Ground state of a quantum graph with one independent loop and two Dirichlet ends

The wires are BD, DE, GH, AO of length 1; AB, BC, FI of length 2; BF, DF, FG, GJ, AO of length 4. On each, the Hamiltonian is −d²/dx². At an end marked O, ψ = 0. At the vertices A to J, ψ is continuous and its outgoing slopes add up to zero. Bound the lowest level λ₁.

Bounds are rounded outwards (lower ones down, upper ones up), and the tabulated energies are rounded up. Gaps come from the printed bounds.

The total length is 30, and cutting AB, BC, DE, FG, FI, GH or GJ would isolate a part from O, so rearrangement onto an interval with one free end gives λ₁ ≥ π²/3600 ≥ 0.00274.

The torsion function w solves −w″ = 1. Its vertex values, named after the vertices, obey Σ(own − neighbour's)/ℓ = Σℓ/2, summed over a vertex's wires, of lengths ℓ:

7A − 2B = 14
−2A + 9B − 2C − 4D − F = 18
−B + C = 2
−4B + 9D − 4E − F = 12
−2D + 2E = 1
−B − D + 5F − G − 2I = 28
−F + 6G − 4H − J = 18
−2G + 2H = 1
−F + I = 2
−G + J = 8

So (A, B, C, D, E, F, G, H, I, J) = (396, 1260, 1296, 1436, 1445, 1888, 2392, 2401, 1924, 2536)/18.

wire | ℓ | w, with x from the first end | maximum | ∫w | ∫w²
AB | 2 | 22 + 25x − x²/2 | 70 at B | 278/3 | 4677.6
BC | 2 | 70 + 2x − x²/2 | 72 at C | 428/3 | 10177.6
BD | 1 | 70 + 185x/18 − x²/2 | 718/9 at D | 2699/36 | 5628.8
BF | 4 | 70 + 193x/18 − x²/2 | 944/9 at F | 3196/9 | 31933.1
DE | 1 | 718/9 + x − x²/2 | 1445/18 at E | 721/9 | 6417.8
DF | 4 | 718/9 + 149x/18 − x²/2 | 944/9 at F | 1124/3 | 35305.4
FG | 4 | 944/9 + 9x − x²/2 | 1196/9 at G | 4328/9 | 58076.3
FI | 2 | 944/9 + 2x − x²/2 | 962/9 at I | 1912/9 | 22567.0
GH | 1 | 1196/9 + x − x²/2 | 2401/18 at H | 1199/9 | 17748.2
GJ | 4 | 1196/9 + 4x − x²/2 | 1268/9 at J | 4976/9 | 76444.3
AO | 1 | 22 − 43x/2 − x²/2 | 22 at A | 133/12 | 163.2
AO | 4 | 22 − 7x/2 − x²/2 | 22 at A | 148/3 | 771.2

For a positive function, the least value of −w″/w is a lower bound (Barta), so λ₁ ≥ 1/max w ≥ 0.007097. As a trial state, w gives λ₁ ≤ ∫w/∫w² ≈ 2560/269911, at most 0.009485.

A bound on λ₂ comes from the trace of the Green function. Between vertices it is the inverse R of the conductance matrix, and 45R has the lower triangle

A: 36
B: 36 126
C: 36 126 216
D: 36 126 126 166
E: 36 126 126 166 211
F: 36 126 126 146 146 226
G: 36 126 126 146 146 226 406
H: 36 126 126 146 146 226 406 451
I: 36 126 126 146 146 226 226 226 316
J: 36 126 126 146 146 226 406 406 226 586

Setting ψ = 0 at all vertices lowers no level, and reduces Σ1/λₙ by T = Σℓ(Rᵤᵤ + Rᵤᵥ + Rᵥᵥ)/3 = (396 + 936 + 418 + 1912 + 543 + 2152 + 3432 + 1536 + 1263 + 5592 + 36 + 144)/135 = 136. It leaves the lowest levels π²/16 and π²/16. So 1/λ₁ ≤ T + 16/π², or λ₁ ≥ 0.007266, and 1/λ₂ ≤ T + 32/π² − 1/0.009485, or λ₂ ≥ 0.0295.

With more digits, the energy of w is 2560.056/269910.5 ≈ 0.0094848, and its variance is 30/269910.5 − 0.0094848² ≈ 2.119×10⁻⁵. Temple's bound is 0.0094848 − 2.119×10⁻⁵/(0.0295 − 0.0094848), so λ₁ ≥ 0.008426, above Barta's 0.007097. Each further step solves −v″ = w and replaces w by v. The table gives its energy and variance, and Temple's bound both with λ₂ ≥ 0.0295 and with λ₂ ≥ 0.0541, which an exact count of levels proves.

step | upper | variance | lower, with 0.0295 | with 0.0541 | smaller gap/upper | time so far
1 | 0.0094849 | 2.119×10⁻⁵ | 0.008426 | 0.009009 | 5.0% | <1 ms
2 | 0.00932904 | 1.725×10⁻⁷ | 0.0093204 | 0.0093251 | 0.042% | 2 ms
3 | 0.009325497 | 4.8×10⁻⁹ | 0.00932525 | 0.00932538 | 0.0013% | 4 ms
4 | 0.0093253932 | 1.42×10⁻¹⁰ | 0.0093253861 | 0.0093253900 | 3.4×10⁻⁵% | 5 ms